Stretching zero-point energy of HSLi

Consider the 2 bonds of HSLi, leaving out all other motion: 1 is Li–S (2.145 Å, a = 1.23 Å⁻¹); 2 is S–H (1.345 Å, a = 1.76 Å⁻¹). With Δrᵢ a bond's extension and aᵢ its Morse parameter, let xᵢ = aᵢΔrᵢ ∈ ℝ, pᵢ = −i∂/∂xᵢ and yᵢ = 1 − exp(−xᵢ). Wilson's kinetic matrix and B3LYP/def2-TZVPP force constants, rounded and without couplings under 0.4%, give symmetric matrices g and f. In cm⁻¹, H = p·gp + y·fy, with

p·gp = 4.43p₁² + 53.4p₂² − 0.18p₁p₂,
y·fy = 19300y₁² + 33100y₂².

Bound its lowest eigenvalue E. All claims are about this model, not about experiment.

Bounds, including any figure marked "at least" or "at most", are rounded outwards (lower ones down, upper ones up); within lower bounds, ε and d·η/2 are rounded up, and the bonds' energies down, while the full N is shrunk slightly. The percentages below come from the printed numbers.

Uncoupled, each bond would be a Morse oscillator with energy √(gᵢᵢfᵢᵢ) − gᵢᵢ/4, in all 291.294620 + 1316.138623 = 1607.433243. Since |2gᵢⱼpᵢpⱼ| ≤ ε(gᵢᵢpᵢ² + gⱼⱼpⱼ²) for ε = |gᵢⱼ|/√(gᵢᵢgⱼⱼ), and likewise for f, paying for the cross terms leaves the shares (0.994, 0.994) of the gᵢᵢ and (1, 1) of the fᵢᵢ. So E ≥ 290.42 + 1312.22 = 1602.64, and with one quantum in bond 1 the next level is at least 2176.88.

Completing a square with any vector field F(x) gives p·gp ≥ div F − F·g⁻¹F. Take F = N(y − η) for a matrix N with diagonal d, so that div F = Σdᵢ(1 − yᵢ), and put η = f⁻¹d/2. What remains is a quadratic form, and

E ≥ tr N − d·η/2 whenever f − Nᵀg⁻¹N ⪰ 0.

For N = diag(290.6, 1327.6) that matrix has the pivots 237, 1.75, and E ≥ 1618.2 − 14.41. The choice N = √(gf) makes the matrix vanish. Its trace is half the sum of the harmonic frequencies 584.8, 2659.0, which before their rounding is at least 1621.886640. It has d = (292.40, 1329.49) and η = (0.00758, 0.0201), whose unrounded values give d·η/2 ≤ 14.457460. A rounded version that passes the test exactly is N = [292.39, −1.84; −1.07, 1329.47], which gives 1607.402.

From above, take the product of exp(−bᵢ(1 − mᵢ)xᵢ + bᵢyᵢ), with b = (66, 24.9) and means ⟨y⟩ = m = (0.00758, 0.0201). Its energy is 796.54880 (kinetic) + 796.40283 (variances) + 14.48164 (m·fm). Ritz's method multiplies it by polynomials in y. Each distance below is to the best opposite bound, 1607.429191 or 1607.429192, relative to the anharmonic correction 14.457460.

method | bound | distance | time
N diagonal | ≥ 1603.79 | 25% | 20 ms
N full (4 entries) | ≥ 1607.429180 | 8.3×10⁻⁵% | <1 ms
degree 0 (1 function) | ≤ 1607.4333 | 0.028% | 10 ms
degree 2 (6 functions) | ≤ 1607.429254 | 0.00044% | 10 ms
degree 4 (15 functions) | ≤ 1607.429192 | 6.9×10⁻⁶% | 10 ms
degree 6 (28 functions) | ≤ 1607.429192 | 6.9×10⁻⁶% | 10 ms

Temple's inequality, with the variance 1.019×10⁻⁵ at degree 6 and the next level's bound 2176.88, gives E ≥ 1607.429191. That beats the full N. So 1607.429191 ≤ E ≤ 1607.429192 for HSLi, and the uncoupled value is too high by at least 0.0040.

Relative to the diagonal, bonds 1 and 2 are coupled by −0.006 in g and 0 in f, and their y's have correlation −0.002 in the Ritz state. Ignoring it costs at most 3.7 from below (N diagonal) and at most 0.0042 from above (a product).

For other masses, recalculate the full N, and the Ritz value at degree 6 with b and m adapted to the new g. A deuteron on bond 2 makes g₂₂ = 27.51 and 1238.6534 ≤ E ≤ 1238.6535.

Gaps and ratios use the printed bounds unless stated. Intermediate decimals and uncertified values are each rounded from full precision. The final lower bound is from Temple's inequality. The rounded N that is printed proves less.